A Schur complement for Rydberg atoms with blockade on a tree of five sites

The bonds ⟨ij⟩ are 1–2, 2–3, 2–4, 4–5. Each atom is 0 or 1 (excited, at energy δ), and bonded atoms are never both excited. Each allowed flip has amplitude −g. Enclose the lowest eigenvalue E₀ for
  (a) g = 1; δ = −3 on site 2, 1 on sites 1, 3 and 2 elsewhere
  (b) g = 2 on sites 2, 4 and 1 elsewhere; δ = 0 on sites 2, 4 and −4 elsewhere
  (c) g = 3 on site 2, 2 on site 5 and 1 elsewhere; δ = −6 on site 4 and 1 elsewhere

Bounds, including intermediate ones, are rounded outwards (lower ones down, upper ones up). Percentages come from the rounded numbers as printed.

(a) No off-diagonal element is positive, so by Perron–Frobenius some ground state is nonnegative and has every symmetry. Up to the site permutation (1 3), the amplitudes (with their weights) are ψ₁ on 00000 (1), ψ₂ on 10000 (2), ψ₃ on 01000 (1), ψ₄ on 00010 (1), ψ₅ on 00001 (1), ψ₆ on 10100 (1), ψ₇ on 10010 (2), ψ₈ on 10001 (2), ψ₉ on 01001 (1), ψ₁₀ on 10110 (1), ψ₁₁ on 10101 (1). The weight w counts the configurations that share an amplitude. H is symmetric for the squared norm Σ wψ², and ⟨H⟩ = Σ wψ(Hψ)/Σ wψ². On the amplitudes, H acts as
  (Hψ)₁ = −2ψ₂ − ψ₃ − ψ₄ − ψ₅
  (Hψ)₂ = −ψ₁ + ψ₂ − ψ₆ − ψ₇ − ψ₈
  (Hψ)₃ = −ψ₁ − 3ψ₃ − ψ₉
  (Hψ)₄ = −ψ₁ + 2ψ₄ − 2ψ₇
  (Hψ)₅ = −ψ₁ + 2ψ₅ − 2ψ₈ − ψ₉
  (Hψ)₆ = −2ψ₂ + 2ψ₆ − ψ₁₀ − ψ₁₁
  (Hψ)₇ = −ψ₂ − ψ₄ + 3ψ₇ − ψ₁₀
  (Hψ)₈ = −ψ₂ − ψ₅ + 3ψ₈ − ψ₁₁
  (Hψ)₉ = −ψ₃ − ψ₅ − ψ₉
  (Hψ)₁₀ = −ψ₆ − 2ψ₇ + 4ψ₁₀
  (Hψ)₁₁ = −ψ₆ − 2ψ₈ + 4ψ₁₁

Single out ψ₃, which has the lowest diagonal entry. Call its index a, and write Hₐₖ for the coefficient of ψₖ in (Hψ)ₐ. The block Q of the other amplitudes has no positive off-diagonal element. So for any positive vector u, it exceeds the diagonal matrix of the ratios dₖ = (Qu)ₖ/uₖ by a sum of squares. Eliminating those amplitudes then proves H ≥ E, if E is below every dₖ and Σₖ HₐₖHₖₐ/(dₖ − E) ≤ Hₐₐ − E. With u = (16, 5, 4, 7, 3, 2, 2, 17, 1, 1) the ratios are −21/16, −18/5, −3, −23/7, −2, −2, −7/2, −24/17, −3, −3, and E = −3.82 passes:
  1/(−21/16 + 3.82) + 1/(−24/17 + 3.82) ≤ 0.8141 ≤ −3 + 3.82 = 0.82.

For an upper bound, ψ = (10, 3, 27, 2, 4, 1, 1, 1, 11, 0, 0) has Hψ = (−39, −10, −102, −8, −15, −4, −2, −4, −42, −3, −3) and ⟨H⟩ = (−390 − 60 − 2754 − 16 − 60 − 4 − 4 − 8 − 462)/(100 + 18 + 729 + 4 + 16 + 1 + 2 + 2 + 121) = −3758/993 ≤ −3.7844. Second-order perturbation theory, Hₐₐ − Σₖ HₐₖHₖₐ/(Hₖₖ − Hₐₐ), gives −3 − 1/3 − 1/2 ≈ −3.833, provably too low.

Hence −3.82 ≤ E₀ ≤ −3.7844, a gap of 4.5% of the trial energy's depth below the best unsymmetrized configuration (at −3). Numerically (uncertified) E₀ ≈ −3.7887, so the lower bound has 88% of the slack.

(b) Now
  (Hψ)₁ = −2ψ₂ − 2ψ₃ − 2ψ₄ − ψ₅
  (Hψ)₂ = −ψ₁ − 4ψ₂ − ψ₆ − 2ψ₇ − ψ₈
  (Hψ)₃ = −2ψ₁ − ψ₉
  (Hψ)₄ = −2ψ₁ − 2ψ₇
  (Hψ)₅ = −ψ₁ − 4ψ₅ − 2ψ₈ − 2ψ₉
  (Hψ)₆ = −2ψ₂ − 8ψ₆ − 2ψ₁₀ − ψ₁₁
  (Hψ)₇ = −2ψ₂ − ψ₄ − 4ψ₇ − ψ₁₀
  (Hψ)₈ = −ψ₂ − ψ₅ − 8ψ₈ − ψ₁₁
  (Hψ)₉ = −ψ₃ − 2ψ₅ − 4ψ₉
  (Hψ)₁₀ = −2ψ₆ − 2ψ₇ − 8ψ₁₀
  (Hψ)₁₁ = −ψ₆ − 2ψ₈ − 12ψ₁₁

Single out ψ₁₁. With u = (1, …, 1) the ratios are −7, −9, −3, −4, −9, −12, −8, −10, −7, −12, and E = −13.38 passes:
  1/(−12 + 13.38) + 2/(−10 + 13.38) ≤ 1.3164 ≤ −12 + 13.38 = 1.38.

With u = (1, 1, 1, 1, 1, 3, 1, 2, 1, 2) the ratios are −7, −12, −3, −4, −11, −10, −9, −9, −7, −12, and E = −12.87 passes:
  1/(−10 + 12.87) + 2/(−9 + 12.87) ≤ 0.8653 ≤ −12 + 12.87 = 0.87.

For an upper bound, ψ = (1, 2, 0, 0, 2, 9, 1, 7, 0, 4, 30) has Hψ = (−6, −27, −2, −4, −23, −114, −12, −90, −4, −52, −383) and ⟨H⟩ = (−6 − 108 − 46 − 1026 − 24 − 1260 − 208 − 11490)/(1 + 8 + 4 + 81 + 2 + 98 + 16 + 900) = −7084/555 ≤ −12.7639. Second-order perturbation theory gives −12 − 1/4 − 1/2 = −12.75, provably too high.

Hence −12.87 ≤ E₀ ≤ −12.7639, a gap of 14% of the trial energy's depth below the best unsymmetrized configuration (at −12). Numerically E₀ ≈ −12.7706, so the lower bound has 94% of the slack.

(c) Now
  (Hψ)₁ = −2ψ₂ − 3ψ₃ − ψ₄ − 2ψ₅
  (Hψ)₂ = −ψ₁ + ψ₂ − ψ₆ − ψ₇ − 2ψ₈
  (Hψ)₃ = −3ψ₁ + ψ₃ − 2ψ₉
  (Hψ)₄ = −ψ₁ − 6ψ₄ − 2ψ₇
  (Hψ)₅ = −2ψ₁ + ψ₅ − 2ψ₈ − 3ψ₉
  (Hψ)₆ = −2ψ₂ + 2ψ₆ − ψ₁₀ − 2ψ₁₁
  (Hψ)₇ = −ψ₂ − ψ₄ − 5ψ₇ − ψ₁₀
  (Hψ)₈ = −2ψ₂ − ψ₅ + 2ψ₈ − ψ₁₁
  (Hψ)₉ = −2ψ₃ − 3ψ₅ + 2ψ₉
  (Hψ)₁₀ = −ψ₆ − 2ψ₇ − 4ψ₁₀
  (Hψ)₁₁ = −2ψ₆ − 2ψ₈ + 3ψ₁₁

Single out ψ₄. With u = (1, …, 1) the ratios are −7, −4, −4, −6, −3, −7, −2, −3, −7, −1, and E = −8.35 passes:
  1/(−7 + 8.35) + 2/(−7 + 8.35) ≤ 2.2223 ≤ −6 + 8.35 = 2.35.

With u = (4, 2, 2, 2, 2, 7, 1, 2, 5, 1) the ratios are −7/2, −13/2, −7, −7, −7/2, −6, −5, −3, −36/5, −3, and E = −7.55 passes:
  1/(−7/2 + 7.55) + 2/(−6 + 7.55) ≤ 1.5373 ≤ −6 + 7.55 = 1.55.

For an upper bound, ψ = (6, 3, 2, 26, 2, 2, 16, 1, 1, 10, 1) has Hψ = (−42, −23, −18, −194, −15, −14, −119, −7, −8, −74, −3) and ⟨H⟩ = (−252 − 138 − 36 − 5044 − 30 − 28 − 3808 − 14 − 8 − 740 − 3)/(36 + 18 + 4 + 676 + 4 + 4 + 512 + 2 + 1 + 100 + 1) = −1443/194 ≤ −7.4381. Second-order perturbation theory gives −6 − 1/6 − 2 ≈ −8.167, provably too low.

Hence −7.55 ≤ E₀ ≤ −7.4381, a gap of 7.8% of the trial energy's depth below the best unsymmetrized configuration (at −6). Numerically E₀ ≈ −7.4413, so the lower bound has 97% of the slack.